An electron in a layer with a Coulomb-like wall potential and a magnetic field: local-energy bounds

In effective atomic units, H = −½ d²/dz² − 0.5/z + ½(z − 1)² acts in the 1D continuum region 0 < z < 2, with ψ = 0 on both walls. A magnetic field B = 1 lies in the plane of the walls, and the momentum along them centres its parabola at z = 1. Bound E, the lowest level, from both sides.

Bounds, including intermediate ones, are rounded outwards (lower ones down, upper ones up). Gaps and shortfalls come from the printed numbers.

The terms 0.5 − z + ½z² are at least 0. Removing the wall at z = 2 lowers every level, to the Coulomb level n = 1, so E ≥ −0.5²/(2·1²) = −0.1250. A share 0.32 of the kinetic energy holds −0.5/z above its level n = 1, −0.125/0.32. The other 0.68 sees the empty cavity, whose lowest level exceeds 1.233, so E ≥ 0.68·1.233 − 0.125/0.32 ≥ 0.4478. The tangent 0.5/z ≤ (3/32)/z² + 2/3 turns the empty cavity's Bessel order 1/2 into 1/4. That function's first positive zero exceeds 2.78, so E ≥ 2.78²/8 − 2/3 ≥ 0.2993.

Put z = 2x and write ψ = f(x). On 0 < x < 1,
  Hf = [−x f″ − (2 − 4x + 16x² − 16x³)f]/(8x).
The boundary conditions are f(0) = 0 and f(1) = 0. If f > 0 inside, E lies between the extremes of the local energy e = Hf/f (Barta). For e to stay finite, f needs f″(0) = −2f′(0) and f″(1) = 0.

Degree 4 allows:
  f = x(1 − x)(3 − x²) = 3x − 3x² − x³ + x⁴,
  f′ = 3 − 6x − 3x² + 4x³,
  f″ = −6 − 6x + 12x²,
  8x·Hf = 24x² − 70x³ + 90x⁴ − 28x⁵ − 32x⁶ + 16x⁷,
  e = (12 − 23x + 22x² + 8x³ − 8x⁴)/(12 − 4x²).
Expand both polynomials in x^j(1 − x)^(4 − j):
j | numerator | denominator | ratio
0 | 12 | 12 | 1.00
1 | 25 | 48 | 0.52
2 | 25 | 68 | 0.37
3 | 31 | 40 | 0.78
4 | 11 | 8 | 1.38
The denominators are positive, so f has no other zero and e is a weighted mean of the ratios. Rows 2 and 4, rounded outwards, prove 0.36 ≤ E ≤ 1.38. Subdivision sharpens that to 0.58 ≤ E ≤ 1.38, with e least near x = 0.43.

Degree 7 does better:
  f = x(1 − x)(8 + x² − 11x³ + 9x⁴ − 2x⁵) = 8x − 8x² + x³ − 12x⁴ + 20x⁵ − 11x⁶ + 2x⁷,
  f′ = 8 − 16x + 3x² − 48x³ + 100x⁴ − 66x⁵ + 14x⁶,
  f″ = −16 + 6x − 144x² + 400x³ − 330x⁴ + 84x⁵,
  8x·Hf = 42x² − 18x³ − 116x⁴ + 98x⁵ + 226x⁶ − 560x⁷ + 504x⁸ − 208x⁹ + 32x¹⁰,
  e = (21 + 12x − 46x² + 3x³ + 116x⁴ − 164x⁵ + 88x⁶ − 16x⁷)/(32 + 4x² − 44x³ + 36x⁴ − 8x⁵).
Expand both polynomials in x^j(1 − x)^(7 − j):
j | numerator | denominator | ratio
0 | 21 | 32 | 0.6563
1 | 159 | 224 | 0.7098
2 | 467 | 676 | 0.6908
3 | 688 | 1096 | 0.6277
4 | 643 | 1020 | 0.6304
5 | 363 | 548 | 0.6624
6 | 109 | 160 | 0.6813
7 | 14 | 20 | 0.7000
Rows 3 and 1, rounded outwards, prove 0.6277 ≤ E ≤ 0.7099. Subdivision sharpens that to 0.6509 ≤ E ≤ 0.7000, with e least near x = 0.56.

The next level is Δ ≈ 3.62 higher. Polynomials fitted to flatten e about a numerical solution's energy, checked exactly, give:
degree | lower | upper | gap/Δ | seconds
6 | 0.617 | 0.713 | 0.027 | 0.009
8 | 0.6607 | 0.6642 | 9.7e-4 | 0.01
10 | 0.66235 | 0.66252 | 4.7e-5 | 0.01
12 | 0.6624326 | 0.6624362 | 9.9e-7 | 0.02

At E ≈ 0.6624 the eigenfunction's series begins x − x² + 0.117x³ − 1.24x⁴ + 1.72x⁵, and f/8 begins x − x² + 0.125x³ − 1.5x⁴ + 2.5x⁵. The printed f of degree 7 has ⟨z⟩ ≈ 0.9383, against 0.9394 for the eigenfunction (both uncertified). Its bounds are 0.014 Δ apart, while its mean energy is only 4.6e-6 Δ above E (from unrounded values). The comparison bounds fall short of the best upper bound by 0.22 Δ (free atom), 0.059 Δ (shared kinetic energy) and 0.10 Δ (inverse-square tangent).

The lowest level of H + gz is concave in g, with slope ⟨z⟩. Local-energy bounds put it above 0.6718251 at g = 0.01, above 0.6530363 at g = −0.01 and below 0.6624344 at g = 0. The two chords give 0.93907 ≤ ⟨z⟩ ≤ 0.93981.